A separable force with a repulsive part

(a) An s wave u(r), with u(0) = 0, has the energy ∫u′² − g(∫Au)² + h(∫Bu)², where A = e^(−r) + e^(−2r), B = e^(−2r), g = 8 and h = 24. Enclose its lowest energy E₀.
(b) As in (a), with g = 12.
(c) As in (a), with g = 20.

Bounds are rounded outwards (lower ones down, upper ones up), and the test's values are rounded towards 1. Gaps and percentages come from the rounded numbers as printed.

(a) Dropping both positive terms, E₀ ≥ −g∫A² = −8(1/2 + 1/3 + 1/3 + 1/4) = −34/3. To keep the kinetic energy, let [·, ·] be the form of the inverse of κ² − d²/dr², so that [e^(−ar), e^(−br)] = 1/((a + b)(a + κ)(b + κ)). By Cauchy–Schwarz, E₀ ≥ −κ² exactly when g([A, A] − [A, B]²/(1/h + [B, B])) ≤ 1.

Without the repulsion, κ = 9/4 passes, as g[A, A] = 8(8/169 + 16/663 + 16/663 + 4/289) = 128288/146523 ≤ 1. So E₀ ≥ −81/16.

At κ = 3/2, [A, A] = 2/25 + 4/105 + 4/105 + 1/49 = 649/3675, [A, B] = 4/105 + 1/49 = 43/735 and [B, B] = 1/49. The test gives 8(649/3675 − (43/735)²/(73/1176)) ≤ 0.972, so E₀ ≥ −9/4.

At κ = 4/3, [A, A] = 9/98 + 3/70 + 3/70 + 9/400 = 3921/19600, [A, B] = 3/70 + 9/400 = 183/2800 and [B, B] = 9/400. The test gives 8(3921/19600 − (183/2800)²/(77/1200)) ≥ 1.067, so E₀ < −16/9.

So −2.25 ≤ E₀ ≤ −1.77, a gap of 23% of the binding energy. Numerically (uncertified) E₀ ≈ −2.098. On the same scale the lower bounds −11.34, −5.07 and −2.25 miss it by 441%, 142% and 7.2%, and the upper by 16%.

(b) Dropping both positive terms, E₀ ≥ −g∫A² = −12(1/2 + 1/3 + 1/3 + 1/4) = −17.

Without the repulsion, κ = 3 passes, as g[A, A] = 12(1/32 + 1/60 + 1/60 + 1/100) = 179/200 ≤ 1. So E₀ ≥ −9.

At κ = 7/3, [A, A] = 9/200 + 3/130 + 3/130 + 9/676 = 3531/33800, [A, B] = 3/130 + 9/676 = 123/3380 and [B, B] = 9/676. The test gives 12(3531/33800 − (123/3380)²/(223/4056)) ≤ 0.965, so E₀ ≥ −49/9.

At κ = 9/4, [A, A] = 8/169 + 16/663 + 16/663 + 4/289 = 16036/146523, [A, B] = 16/663 + 4/289 = 428/11271 and [B, B] = 4/289. The test gives 12(16036/146523 − (428/11271)²/(385/6936)) ≥ 1.0015, so E₀ < −81/16.

So −5.445 ≤ E₀ ≤ −5.062, a gap of 7.5% of the binding energy. Numerically (uncertified) E₀ ≈ −5.0781. On the same scale the lower bounds −17.000, −9.000 and −5.445 miss it by 235%, 77% and 7.2%, and the upper by 0.32%.

(c) Dropping both positive terms, E₀ ≥ −g∫A² = −20(1/2 + 1/3 + 1/3 + 1/4) = −85/3.

Without the repulsion, κ = 4 passes, as g[A, A] = 20(1/50 + 1/90 + 1/90 + 1/144) = 59/60 ≤ 1. So E₀ ≥ −16.

At κ = 11/3, [A, A] = 9/392 + 3/238 + 3/238 + 9/1156 = 6339/113288, [A, B] = 3/238 + 9/1156 = 165/8092 and [B, B] = 9/1156. The test gives 20(6339/113288 − (165/8092)²/(343/6936)) ≤ 0.951, so E₀ ≥ −121/9.

At κ = 7/2, [A, A] = 2/81 + 4/297 + 4/297 + 1/121 = 587/9801, [A, B] = 4/297 + 1/121 = 71/3267 and [B, B] = 1/121. The test gives 20(587/9801 − (71/3267)²/(145/2904)) ≥ 1.0086, so E₀ < −49/4.

So −13.45 ≤ E₀ ≤ −12.25, a gap of 9.7% of the binding energy. Numerically (uncertified) E₀ ≈ −12.419. On the same scale the lower bounds −28.34, −16.00 and −13.45 miss it by 128%, 29% and 8.3%, and the upper by 1.4%.